Five protons in the 0g9/2 shell with an attraction in J = 8 pairs alone: bounds on the lowest I = 15/2 level

Five protons occupy one j = 9/2 orbit, a finite basis of 10 states. In MeV,
H = −n₈,
where n_J counts the pairs of angular momentum J = 0, 2, …, 8. The lowest level thus has as many J = 8 pairs as its quantum numbers permit. Bound E, the lowest of the two levels with total spin I = 15/2.

Bounds are rounded outwards (lower ones down, upper ones up), and the certificate's collected terms down. Gaps and percentages come from the printed numbers.

⟨H⟩ depends only on the mean n_J ≥ 0, so minimizing it under any conditions that every state obeys bounds E from below. There are 5·4/2 = 10 pairs, so E ≥ 10·(−1) = −10. Written as a sum over pairs, I² fixes X = 6 n₂ + 20 n₄ + 42 n₆ + 72 n₈ at I(I + 1) + 5·3·j(j + 1) = 255/4 + 1485/4 = 435. These sum rules give −6.05, at n₀ = 95/24 and n₈ = 145/24.

The square of the rank-k multipole operator (k = 2, …, 9) can't be negative. Recoupled into pairs, it is G_k = 5 + 2 Σ R_k(J) n_J ≥ 0, with R_k(J) = −10{9/2 9/2 J; 9/2 9/2 k} (a 6j symbol). With v particles unpaired (the seniority), the quasi-spin Casimir gives n₀ = (5 − v)(7 − v)/20. The levels divide into 1 with v = 3 and 1 with v = 5, so n₀ ≤ 2/5.

Of these 9 inequalities the minimum violates five. Each step imposes the violated one that raises the bound most. Only the closest runners-up are named, and bounds come from the unrounded minima.
1. G₃ = 5 − (858 n₀ + 299 n₂ − 347 n₄ − 160 n₆ + 420 n₈)/429 is −8.83 there. Imposing G₃ ≥ 0 gives E ≥ −5.20, at n₂ ≈ 2.52, n₄ ≈ 2.28 and n₈ ≈ 5.20. In its place, G₉ (which was −2.9) would give −5.72, n₀ ≤ 2/5 would give −5.72 and G₅ (which was −5.8) would give −5.85.
2. G₄ = 5 + (2574 n₀ + 39 n₂ − 1051 n₄ + 984 n₆ − 1116 n₈)/1287 is −1.29 there. Imposing G₄ ≥ 0 gives E ≥ −5.12, at n₀ ≈ 0.972, n₂ ≈ 0.810, n₄ ≈ 3.11 and n₈ ≈ 5.11.
3. Imposing n₀ ≤ 2/5 gives E ≥ −5.00, at n₀ = 2/5, n₂ ≈ 1.89, n₄ ≈ 2.28, n₆ ≈ 0.439 and n₈ ≈ 5.00.
Now all 9 hold. For a certificate, subtract the conditions with rounded multipliers, collect terms, and give all 10 pairs the lowest coefficient:
H ≥ H − 0.2271 G₃ − 0.2186 G₄ − 0.2018 (2/5 − n₀) + 0.01121 (X − 435)
≥ −7.1856 + 0.2188 n₀ + 0.2189 n₂ + 0.2190 n₄ + 0.2189 n₆ + 0.2190 n₈
≥ −7.1856 + 10·0.2188 ≥ −5.00.
Leaving out one group at a time, the linear program falls to −5.72 without the odd-rank G_k, to −5.20 without the even-rank G_k and to −5.12 without seniority.

Trial states in this sector bound E from above. The best I = 15/2 vector in 7 determinants (20 ms), with n_J ≈ 0.40, 0.45, 3.18, 2.03, 3.94, gives E ≤ −3.93. (The state of seniority 3 does as well, to two decimals.) (A state of greatest G₂ does as well, to two decimals.) The best vector's excess of 1.07 MeV over −5.00 comes from the certificate's terms (multiplier times value in the unrounded state), led by 0.2271·3.36 for G₃ (71%) and 0.2186·1.35 for G₄ (28%). The other 1% is rounding and smaller terms.

For O of the form a†a†a† (T1) or a†a†a (T2), the three-body terms of O†O + OO† ≥ 0 cancel, which leaves 22 matrix conditions on the n_J, of size ≤ 5. Step 3 violates ten, above all T2 at rank 3/2. That one implies 108 n₀ + 18 n₂ + 15 n₄ + 233 n₆ − 123 n₈ ≥ 0, where step 3 has −401, and this cut alone gives −4.44. With all 22, a minimum (uncertified) has n_J ≈ 0.08, 2.11, 1.55, 1.98, 4.28.
conditions | E ≥ | gap | time
sum rules | −6.05 | 212% | <1 ms
linear program | −5.00 | 107% | 1 ms
+ T1 | −4.45 | 52% | 20 ms
+ T2 | −4.28 | 35% | 40 ms
Gaps to the upper bound are shares of the 1 MeV spread of the pair energies. So −4.28 ≤ E ≤ −3.93 MeV, with the lower bound from the T2 row, whose own certificate isn't printed.

Nearby spins have these numbers of levels, two lower bounds and upper bound.
I | levels | linear program | + T1, T2 | E ≤
7/2 | 2 | −4.46 | −3.60 | −3.49
9/2 | 3 | −4.59 | −3.81 | −3.67
11/2 | 2 | −4.69 | −3.95 | −3.54
13/2 | 2 | −4.83 | −4.11 | −4.01
15/2 | 2 | −5.00 | −4.28 | −3.93
17/2 | 2 | −5.19 | −4.48 | −4.42
19/2 | 1 | −5.32 | −4.65 | −4.06
21/2 | 1 | −5.64 | −4.94 | −4.86
A further trial vector, of unrestricted spin, puts the ground state at or below −5.41. Run on all 12 possible spins, listed or not, the linear program leaves I = 21/2 or 25/2 for it, the least bound among the rest being −5.32 at I = 19/2. Adding T1 and T2 proves that I = 25/2, the least bound among the rest being −4.94 at I = 21/2.